Building Bazley's bound for ¹Σ⁺, ³Σ⁺ and ³Π in BLiH⁷⁺ (line, R = 0.5 bohr)

Two electrons move in the continuum around fixed nuclei: Li, B and H lie on a line in that order, with spacing R, where R = 0.5. In atomic units Ĥ = h₁ + h₂ + 1/r₁₂, with h = −∇²/2 − 3/r_Li − 5/r_B − 1/r_H. Energies omit the nuclear repulsion, 5/0.5 + 15/0.5 + 3/1 = 43. The point group is C∞v, of whose rotations about the z axis only multiples of 45° are used to sort the states. In each of the sectors ¹Σ⁺ (totally symmetric), ³Σ⁺ and ³Π (transforming like x), the levels are E₀ ≤ E₁ ≤ …, with each multiplet counted once. Which configurations carry the lower bound on E₀?

Bounds are rounded outwards (lower ones down, upper ones up). Gaps and percentages come from the printed numbers.

The states of h below −2 are counted by the eigenvalues above 1 of its Birman–Schwinger kernel. Expanding that in 1950 Sturmians, with a bound on the rest, shows that eigenvalue number 31 is at most 0.932, so there are only 30: 10×σ + 6×π + 3×δ + φ. Gaussian orbitals |i⟩ approximate those, and 4×σ + 2×π more, marked °, allow for correlation. Bounds on their residuals prove h ≥ Σ eᵢ|i⟩⟨i| − 2(1 − P), where P projects on all 38. These are the main ones used below, with their radius about the centre of charge, their mean inverse distance from each kind of centre (which shows where they sit) and their e:

orbital | √⟨r²⟩ | ⟨1/r_Li⟩ | ⟨1/r_B⟩ | ⟨1/r_H⟩ | e
1σ | 0.342 | 2.32 | 4.94 | 1.82 | −20.702
2σ | 0.597 | 3.24 | 2.23 | 1.49 | −11.568
1π | 0.761 | 1.47 | 1.71 | 1.24 | −8.128
3σ | 0.963 | 1.11 | 1.76 | 1.68 | −7.450
5σ | 1.4 | 1.11 | 0.98 | 0.78 | −4.644
2π | 1.2 | 1.02 | 1.00 | 0.98 | −4.550
3π | 1.7 | 0.76 | 0.84 | 0.70 | −3.912
6σ | 2.0 | 0.62 | 0.83 | 0.78 | −3.631
9σ | 2.6 | 0.60 | 0.55 | 0.46 | −2.566
6π | 3.0 | 0.46 | 0.50 | 0.44 | −2.283
10σ | 3.3 | 0.39 | 0.49 | 0.46 | −2.148
12σ° | 1.3 | 3.45 | 2.12 | 1.12 | −0.321
8π° | 1.3 | 1.48 | 2.50 | 1.28 | 0.026
13σ° | 1.2 | 1.50 | 4.42 | 1.54 | 0.657

Without repulsion a configuration has its bare energy, the sum of its e. A state with an electron outside P is only known to lie above −20.702 − 2 = −22.702, a ceiling on every bound from these orbitals. Bazley's projection restores part of the repulsion: by Cauchy–Schwarz, 1/r₁₂ is at least the operator that is (Q r₁₂ Q)⁻¹ on a set Q of configurations and 0 elsewhere, so that replacement lowers every level. A bound is set either by an eigenvalue of the matrix inside Q or by something left outside. Q starts from the lowest configuration. Each later step adds the lowest one outside if that holds the bound down, and otherwise the one that gains most at that step. The first few give a certificate: with their bare energies D on a diagonal and a rounded matrix M ≥ Q r₁₂ Q, completing squares in D + M⁻¹ − x leaves as many negative ones as there are eigenvalues below x. That is done with the exact M⁻¹ and shown rounded, without terms under 0.0005, and rounding M and x can leave it a little below the table's row for the same configurations. The conclusions use each table's last row, and not these short certificates.

¹Σ⁺ has 14·15/2 (σ⊗σ) + 8·9/2 (π⊗π) + 3·4/2 (δ⊗δ) + 1·2/2 (φ⊗φ) = 148 configurations. From above, 256 correlated Gaussians give −38.4052, which leaves 2.9988 to recover from bare (1σ)².

added to Q | its bare energy | bound set by | E₀ ≥ | recovered
(1σ)² | −20.702 − 20.702 = −41.404 | Q's matrix | −39.083 | 77.4%
1σ 3σ | −20.702 − 7.450 = −28.152 | Q's matrix | −38.995 | 80.3%
1σ 13σ° | −20.702 + 0.657 = −20.045 | Q's matrix | −38.946 | 82.0%
1σ 6σ | −20.702 − 3.631 = −24.333 | Q's matrix | −38.906 | 83.3%
1σ 10σ | −20.702 − 2.148 = −22.850 | Q's matrix | −38.862 | 84.8%
1σ 2σ | −20.702 − 11.568 = −32.270 | Q's matrix | −38.835 | 85.7%
(2σ)² | −11.568 − 11.568 = −23.136 | Q's matrix | −38.816 | 86.3%
all 148 |  | Q's matrix | −38.640 | 92.2%

For the first three, with x = −38.954:

rows of M | rows of M⁻¹, to four decimals | diagonal of D + M⁻¹ − x
0.432  −0.126  −0.069 | 2.4655  0.3788  0.2520 | 0.0155
−0.126  0.918  −0.147 | 0.3788  1.1769  0.2223 | 11.9789
−0.069  −0.147  0.896 | 0.2520  0.2223  1.1719 | 20.0809

The quadratic form is about 20.081(v₃ + 0.013v₁ + 0.011v₂)² + 11.976(v₂ + 0.031v₁)² + 0.0006v₁². Outside Q nothing is below 1σ 2σ at −32.270, so E₀ ≥ −38.954, against the table's −38.946.

³Σ⁺ has 14·13/2 (σ⊗σ) + 8·7/2 (π⊗π) + 3·2/2 (δ⊗δ) = 122 configurations. From above, 256 correlated Gaussians give −30.6743, which leaves 1.5957 to recover from bare 1σ 2σ.

added to Q | its bare energy | bound set by | E₀ ≥ | recovered
1σ 2σ | −20.702 − 11.568 = −32.270 | Q's matrix | −30.873 | 87.5%
2σ 3σ | −11.568 − 7.450 = −19.018 | Q's matrix | −30.844 | 89.4%
1σ 5σ | −20.702 − 4.644 = −25.346 | Q's matrix | −30.824 | 90.6%
1σ 12σ° | −20.702 − 0.321 = −21.023 | Q's matrix | −30.810 | 91.5%
1σ 9σ | −20.702 − 2.566 = −23.268 | Q's matrix | −30.797 | 92.3%
2σ 13σ° | −11.568 + 0.657 = −10.911 | Q's matrix | −30.789 | 92.8%
2σ 6σ | −11.568 − 3.631 = −15.199 | Q's matrix | −30.783 | 93.2%
all 122 |  | Q's matrix | −30.704 | 98.1%

For the first three, with x = −30.826:

rows of M | rows of M⁻¹, to four decimals | diagonal of D + M⁻¹ − x
0.716  −0.135  −0.128 | 1.4498  0.1613  0.1275 | 0.0058
−0.135  1.175  0.049 | 0.1613  0.8702  −0.0158 | 12.6782
−0.128  0.049  1.394 | 0.1275  −0.0158  0.7296 | 6.2096

The quadratic form is about 12.678(v₂ + 0.013v₁ − 0.001v₃)² + 6.210(v₃ + 0.021v₁)² + 0.0012v₁². Outside Q nothing is below 1σ 3σ at −28.152, so E₀ ≥ −30.826, against the table's −30.824.

³Π has 14·8 (σ⊗π) + 8·3 (π⊗δ) + 3·1 (δ⊗φ) = 139 configurations. From above, 256 correlated Gaussians give −27.4048, which leaves 1.4252 to recover from bare 1σ 1π.

added to Q | its bare energy | bound set by | E₀ ≥ | recovered
1σ 1π | −20.702 − 8.128 = −28.830 | Q's matrix | −27.590 | 87.0%
1σ 3π | −20.702 − 3.912 = −24.614 | Q's matrix | −27.556 | 89.4%
1σ 8π° | −20.702 + 0.026 = −20.676 | Q's matrix | −27.536 | 90.8%
1σ 6π | −20.702 − 2.283 = −22.985 | Q's matrix | −27.512 | 92.5%
1π 3σ | −8.128 − 7.450 = −15.578 | Q's matrix | −27.497 | 93.5%
2σ 2π | −11.568 − 4.550 = −16.118 | Q's matrix | −27.494 | 93.7%
3σ 8π° | −7.450 + 0.026 = −7.424 | Q's matrix | −27.490 | 94.0%
all 139 |  | Q's matrix | −27.440 | 97.5%

For the first three, with x = −27.539:

rows of M | rows of M⁻¹, to four decimals | diagonal of D + M⁻¹ − x
0.808  −0.209  −0.090 | 1.3047  0.1895  0.1623 | 0.0137
−0.209  1.641  −0.236 | 0.1895  0.6583  0.1726 | 3.5833
−0.090  −0.236  0.999 | 0.1623  0.1726  1.0564 | 7.9194

The quadratic form is about 7.919(v₃ + 0.020v₁ + 0.022v₂)² + 3.580(v₂ + 0.052v₁)² + 0.0007v₁². Outside Q nothing is below 1σ 2π at −25.252, so E₀ ≥ −27.539, against the table's −27.536.

Taking out of the full Q every configuration with an orbital of one symmetry lowers the bounds by:

orbitals | ¹Σ⁺ | ³Σ⁺ | ³Π
σ | 2.764 (to bare (1σ)²) | 1.566 (to bare 1σ 2σ) | 1.390 (to bare 1σ 1π)
π | 0.073 | 0.015 | 1.390 (to bare 1σ 1π)
δ | under 0.001 | under 0.001 | 0.006
φ | under 0.001 | unused | under 0.001

The full bounds took 28 s. In the vector that attains each (uncertified), the slack comes from the projected repulsion and from replacing h by e. Those two parts reach from the unrounded bound up to that vector's own true energy, and so need not add up to the gap to the Gaussians' upper bound. That gap is also given relative to the ionization energy (the ion's ground energy, from a separate trial function, less this level's upper bound: −20.699 + 38.405 = 17.706 for ¹Σ⁺, −20.699 + 30.674 = 9.975 for ³Σ⁺, −20.699 + 27.404 = 6.705 for ³Π).

sector | leading weights | true − projected repulsion | ⟨h₁ + h₂⟩ − bare | gap
¹Σ⁺ | (1σ)² 0.995, 1σ 3σ 0.0020, 1σ 2σ 0.0013 | 2.9290 − 2.6897 = 0.2393 | 0.0117 | 0.2348 (1.3%)
³Σ⁺ | 1σ 2σ 0.997, 1σ 5σ 0.0010, 1σ 12σ° 0.00035 | 1.5642 − 1.5409 = 0.0233 | 0.0093 | 0.0297 (0.30%)
³Π | 1σ 1π 0.993, 1σ 3π 0.0048, 1σ 8π° 0.00094 | 1.3832 − 1.3523 = 0.0309 | 0.0091 | 0.0352 (0.52%)